A trapped particle with a non-parabolic dispersion

(a) A particle in three dimensions has the energy K + 9r², with ħ = 1 and K = 9p² − 9/(1 + p²) − 54/(1 + p²)², where p is the size of its momentum. Enclose its lowest level with angular momentum ℓ = 3, written 9E₀.
(b) As in (a), with K = 81p² − 9/(1 + p²) − 54/(1 + p²)².

Bounds are rounded outwards (lower ones down, upper ones up). Gaps and percentages come from the rounded numbers as printed.

(a) In momentum space the trap acts as the kinetic energy and K as the potential. Renaming p as r and dividing by 9 gives H = −∇² + V. Here V = r² − 1/(1 + r²) − 6/(1 + r²)². Writing ψ = r³Yf(r), with Y a spherical harmonic, makes f a radial function in 9 dimensions, with ∇²f = f″ + 8f′/r and weight r⁸. Put y = 1/(1 + r²) ∈ (0, 1], so that y′ = −2ry², r² = 1/y − 1 and V = 1/y − 1 − y − 6y².

For real W(r), integrating ‖f′ + Wf‖² by parts gives H = A†A + U, with A = d/dr + W and U = V + div W − W², where div W = W′ + 8W/r. As A†A ≥ 0, E₀ ≥ inf U, and a number lies under U if the difference can be written with no negative term.

With W = ary, U = 1/y − 1 + (−a² + 7a − 1)y + (a² + 2a − 6)y², and inf U is largest near a = 4.75. For W = 5ry,
  div W = 35y + 10y² and W² = 25y − 25y²
  U = 1/y − 1 + 9y + 29y²
  y(U − 55/8) = 1 − 63y/8 + 9y² + 29y³ = (y − 1/4)²(13/16 + 29y) + (363/16)(y − 9/44)² ≥ 0
so E₀ ≥ 55/8 > 6.87.

With W = r(a + by), U = (1 − a²)/y + a² − 2ab + 9a − 1 + (2ab − b² + 7b − 1)y + (b² + 2b − 6)y², and inf U is largest near a = 0.931 and b = 0.777. For W = r(23/25 + 4y/5),
  div W = 207/25 + 28y/5 + 8y²/5 and W² = 529/(625y) + 391/625 − 104y/125 − 16y²/25
  U = 96/(625y) + 4159/625 + 679y/125 − 94y²/25
  y(U − 10437/1250) = 96/625 − 2119y/1250 + 679y²/125 − 94y³/25 = (y − 1/5)²(3829/1000 − 94y/25) + (99/1000)(y − 1/15)² ≥ 0
so E₀ ≥ 10437/1250 > 8.34.

Upper bound. The mean energy of any trial state is at least E₀. The state f = y^a has ⟨yⁿ⁺¹⟩/⟨yⁿ⟩ = (4a + 2n − 9)/(2(2a + n)), and kinetic energy 9a(4a − 9)/(2(2a + 1)). So ⟨H⟩ = 9a(4a − 9)/(2(2a + 1)) + 2(2a − 1)/(4a − 11) − 1 − (4a − 9)/(4a) − 3(4a − 9)(4a − 7)/(4a(2a + 1)), which has a minimum near a = 3.31, and a = 7/2 gives E₀ ≤ 315/32 + 4 − 1 − 5/14 − 15/16 = 2587/224 < 11.55.

A more flexible state does better. Take f = (1 − y)φ with φ = y^(7/2), so that f′/φ = r(9y² − 7y). Averaging over the normalized φ², ⟨yⁿ⁺¹⟩/⟨yⁿ⟩ = (2n + 5)/(2(n + 7)), so ⟨1/y⟩ = 4, ⟨y⟩ = 5/14, ⟨y²⟩ = 5/32, ⟨y³⟩ = 5/64 and ⟨y⁴⟩ = 11/256. Then
  norm = ⟨1 − 2y + y²⟩ = 1 − 5/7 + 5/32 = 99/224
  kinetic = ⟨49y − 175y² + 207y³ − 81y⁴⟩ = 35/2 − 875/32 + 1035/64 − 891/256 = 729/256
  potential = ⟨1/y − 3 + 2y − 5y² + 11y³ − 6y⁴⟩ = 4 − 3 + 5/7 − 25/32 + 55/64 − 33/128 = 1375/896
and E₀ ≤ (729/256 + 1375/896)/(99/224) = 7853/792 < 9.92.

So 8.34 ≤ E₀ ≤ 9.92, a gap of 10% of the height above the bottom of the well (15.5). Numerically (uncertified) E₀ ≈ 8.451. On the same scale the lower bounds 6.87 and 8.34 miss it by 10% and 0.72%, and the upper bounds 11.55 and 9.92 by 20% and 9.5%.

(b) Here V = 9r² − 1/(1 + r²) − 6/(1 + r²)². Put y = 1/(1 + r²) ∈ (0, 1], so that y′ = −2ry², r² = 1/y − 1 and V = 9/y − 9 − y − 6y².

With W = ary, U = 9/y − 9 + (−a² + 7a − 1)y + (a² + 2a − 6)y², and inf U is largest near a = 6.94. For W = 6ry,
  div W = 42y + 12y² and W² = 36y − 36y²
  U = 9/y − 9 + 5y + 42y²
  y(U − 43/2) = 9 − 61y/2 + 5y² + 42y³ = (y − 1/2)²(11 + 42y) + 36(y − 5/12)² ≥ 0
so E₀ ≥ 43/2 = 21.5.

Upper bound. The state f = y^a has ⟨yⁿ⁺¹⟩/⟨yⁿ⟩ = (4a + 2n − 9)/(2(2a + n)), and kinetic energy 9a(4a − 9)/(2(2a + 1)). So ⟨H⟩ = 9a(4a − 9)/(2(2a + 1)) + 18(2a − 1)/(4a − 11) − 9 − (4a − 9)/(4a) − 3(4a − 9)(4a − 7)/(4a(2a + 1)), which has a minimum near a = 4.37, and a = 4 gives E₀ ≤ 14 + 126/5 − 9 − 7/16 − 21/16 = 569/20 < 28.5.

A more flexible state does better. Take f = (1 − y)φ with φ = y⁵, so that f′/φ = r(12y² − 10y). Averaging over the normalized φ², ⟨yⁿ⁺¹⟩/⟨yⁿ⟩ = (2n + 11)/(2(n + 10)), so ⟨1/y⟩ = 2, ⟨y⟩ = 11/20, ⟨y²⟩ = 13/40, ⟨y³⟩ = 13/64 and ⟨y⁴⟩ = 17/128. Then
  norm = ⟨1 − 2y + y²⟩ = 1 − 11/10 + 13/40 = 9/40
  kinetic = ⟨100y − 340y² + 384y³ − 144y⁴⟩ = 55 − 221/2 + 78 − 153/8 = 27/8
  potential = ⟨9/y − 27 + 26y − 13y² + 11y³ − 6y⁴⟩ = 18 − 27 + 143/10 − 169/40 + 143/64 − 51/64 = 201/80
and E₀ ≤ (27/8 + 201/80)/(9/40) = 157/6 < 26.2.

So 21.5 ≤ E₀ ≤ 26.2, a gap of 15% of the height above the bottom of the well (32.3). Numerically (uncertified) E₀ ≈ 25.33. On the same scale the lower bound misses it by 12%, and the upper bounds 28.5 and 26.2 by 9.8% and 2.7%.